Eight protons and nine neutrons in the 0g9/2 shell with an attraction in J = 2 pairs alone: bounds on the lowest I = 7/2, T = 1/2 level

Eight protons and nine neutrons occupy one j = 9/2 orbit, a finite basis of 20 states. In MeV,
H = −n₂,
where n_J counts the pairs of angular momentum J = 0, …, 9 (isospin 1 for even J, 0 for odd). The lowest level thus has as many J = 2 pairs as its quantum numbers permit. Bound E, the lowest of the three levels with total spin I = 7/2 and isospin T = 1/2.

After allowing for any numerical error, bounds are rounded outwards (lower ones down, upper ones up). Gaps and percentages come from the printed numbers.

⟨H⟩ depends only on the mean n_J ≥ 0, so minimizing it under any conditions that every state obeys bounds E from below. There are 17·16/2 = 136 pairs, so E ≥ 136·(−1) = −136. Written as a sum over pairs, T² fixes Y = n₀ + n₂ + n₄ + n₆ + n₈ at T(T + 1)/2 + 3·17·15/8 = 96. Likewise I² fixes X = 2 n₁ + 6 n₂ + 12 n₃ + 20 n₄ + 30 n₅ + 42 n₆ + 56 n₇ + 72 n₈ + 90 n₉ at I(I + 1) + 17·15·j(j + 1) = 63/4 + 25245/4 = 6327. These sum rules give −63.41, at n₂ ≈ 63.41, n₈ = 717/22 and n₉ = 40.

The square of the rank-k multipole operator (k = 2, …, 9) can't be negative. Recoupled into pairs, it is G_k = 17 + 2 Σ R_k(J) n_J ≥ 0, with R_k(J) = −10(−1)^J{9/2 9/2 J; 9/2 9/2 k} (a 6j symbol). The isovector one (k ≥ 1) is G′_k = 51 + 2 (Σ_(J even) − 3 Σ_(J odd)) R_k(J) n_J ≥ 0. The three holes form pairs too. In a channel of w = 2J + 1 (singlet) or 3(2J + 1) (triplet) states, reordering the operators counts h_J = n_J + w(1 − 2·17/20) ≥ 0 of them, so n₀ ≥ 21/10, n₁ ≥ 21/10, n₂ ≥ 21/2, n₃ ≥ 49/10, n₄ ≥ 189/10, n₅ ≥ 77/10, n₆ ≥ 273/10, n₇ ≥ 21/2, n₈ ≥ 357/10 and n₉ ≥ 133/10. The SO(5) quasi-spin Casimir gives n₀ = [(17 − v)(9 − v)/4 + t(t + 1) − 3/4]/10 at seniority v and reduced isospin t. State counting allows (v, t) = (3, 1/2), so n₀ = 21/10.

Of these 28 inequalities the minimum violates 18. Each step imposes the violated one that raises the bound most. Only the closest runners-up are named, and bounds come from the unrounded minima.
1. G₉ = 17 − (92378 n₀ − 75582 n₁ + 50388 n₂ − 27132 n₃ + 11628 n₄ − 3876 n₅ + 969 n₆ − 171 n₇ + 19 n₈ − n₉)/46189 is −52.2 there. Imposing G₉ ≥ 0 gives E ≥ −40.90, at n₁ ≈ 16.89, n₂ ≈ 40.89, n₈ ≈ 55.11 and n₉ ≈ 23.11. In its place, G′₁ (which was −227) would give −42.12, G₆ (which was −49) would give −45.72 and G′₉ (which was −18) would give −46.40.
2. G′₉ = 51 − (92378 n₀ + 226746 n₁ + 50388 n₂ + 81396 n₃ + 11628 n₄ + 11628 n₅ + 969 n₆ + 513 n₇ + 19 n₈ + 3 n₉)/46189 is −76.5 there. Imposing G′₉ ≥ 0 gives E ≥ −23.31, at n₂ ≈ 23.31, n₃ ≈ 10.22, n₅ ≈ 29.78, n₆ ≈ 2.09 and n₈ ≈ 70.60. In its place, G₃ (which was −77) would give −28.85, G₆ (which was −27) would give −30.68 and n₄ ≥ 189/10 would give −30.96.
3. Imposing n₄ ≥ 189/10 gives E ≥ −19.00, at n₂ ≈ 18.99, n₃ ≈ 12.07, n₄ = 189/10, n₅ ≈ 16.79, n₈ ≈ 58.11 and n₉ ≈ 11.14. In its place, n₀ ≥ 21/10 would give −19.39.
4. Imposing n₀ ≥ 21/10 gives E ≥ −15.15, at n₀ = 21/10, n₂ ≈ 15.14, n₃ ≈ 11.77, n₄ = 189/10, n₅ ≈ 18.89, n₈ ≈ 59.86 and n₉ ≈ 9.34. In its place, n₆ ≥ 273/10 would give −18.48.
5. Imposing n₆ ≥ 273/10 gives E ≥ −14.63, at n₀ = 21/10, n₂ ≈ 14.63, n₃ ≈ 14.07, n₄ = 189/10, n₅ ≈ 2.83, n₆ = 273/10, n₈ ≈ 33.07 and n₉ ≈ 23.11. In its place, G₃ (which was −16) would give −14.87.
6. Imposing n₈ ≥ 357/10 gives E ≥ −12.00, at n₀ = 21/10, n₂ = 12, n₃ ≈ 7.57, n₄ = 189/10, n₅ ≈ 14.16, n₆ = 273/10, n₈ = 357/10 and n₉ ≈ 18.27. In its place, G′₁ (which was −22) would give −12.52.
7. Imposing n₁ ≥ 21/10 gains nothing, but moves the minimum to n₀ = 21/10, n₁ = 21/10, n₂ = 12, n₃ ≈ 0.928, n₄ = 189/10, n₅ ≈ 19.71, n₆ = 273/10, n₈ = 357/10 and n₉ ≈ 17.26.
8. Imposing n₃ ≥ 49/10 gains nothing, but moves the minimum to n₀ = 21/10, n₁ = 21/10, n₂ = 12, n₃ = 49/10, n₄ = 189/10, n₅ = 291/20, n₆ = 273/10, n₈ = 357/10 and n₉ = 369/20.
9. Imposing n₇ ≥ 21/2 gains nothing, but moves the minimum to n₀ = 21/10, n₁ = 21/10, n₂ = 12, n₃ = 49/10, n₄ = 189/10, n₅ = 43/5, n₆ = 273/10, n₇ = 21/2, n₈ = 357/10 and n₉ = 139/10.
Now all 28 hold, and G₉ and G′₉ are no longer tight. The linear program's multipliers give a certificate, in which no term after the first is negative in this sector. Using Σ n_J = 136,
H = −12 + h₄ + h₀ + h₆ + h₈ − (Y − 96) ≥ −12.
Leaving out one group at a time, the linear program falls to −14.98 without the hole pairs, and can spare seniority, the G′_k, the even-rank G_k or the odd-rank G_k.

Trial states in this sector bound E from above. One of greatest G₂, with n_J ≈ 2.10, 2.74, 10.87, 5.68, 19.01, 7.78, 27.32, 10.50, 36.69, 13.30, gives E ≤ −10.87. The best I = 7/2, T = 1/2 vector in 29 determinants (0.1 s), with n_J ≈ 2.10, 2.19, 11.21, 5.54, 19.13, 8.07, 27.30, 10.89, 36.25, 13.30, gives E ≤ −11.21. The best vector's excess of 0.79 MeV over −12.00 comes from the certificate's terms (multiplier times value in the unrounded state), led by 1·0.552 for h₈ (70%) and 1·0.232 for h₄ (29%). The other 1% is rounding and smaller terms.

For O of the form a†a†a† (T1) or a†a†a (T2), the three-body terms of O†O + OO† ≥ 0 cancel, which leaves 49 matrix conditions on the n_J, of size ≤ 10. Another minimum of the linear program satisfies them all, so they gain nothing.
conditions | E ≥ | gap | time
sum rules | −63.41 | 9667% | <1 ms
linear program | −12.00 | 146% | 6 ms
+ T1 | −12.00 | 146% | 30 ms
+ T2 | −12.00 | 146% | 80 ms
Gaps to the upper bound are shares of the 0.54 MeV of binding below −10.67, the mean energy of all T = 1/2 states. So −12.00 ≤ E ≤ −11.21 MeV.

Nearby spins have these numbers of levels, two lower bounds and upper bound.
I | levels | linear program | + T1, T2 | E ≤
1/2 | 1 | −12.00 | −12.00 | −10.49
3/2 | 1 | −12.00 | −12.00 | −10.49
5/2 | 2 | −12.00 | −12.00 | −11.58
7/2 | 3 | −12.00 | −12.00 | −11.21
9/2 | 3 | −12.00 | −12.00 | −11.82
11/2 | 3 | −12.00 | −12.00 | −11.74
13/2 | 3 | −12.00 | −12.00 | −11.54
15/2 | 2 | −11.98 | −11.89 | −10.49
The lowest T = 1/2 level lies at or below −11.82. Run on all 13 possible spins, listed or not, the linear program leaves I ≤ 15/2 for it, the least bound among the rest being −11.79 at I = 17/2. Adding T1 and T2 excludes no more.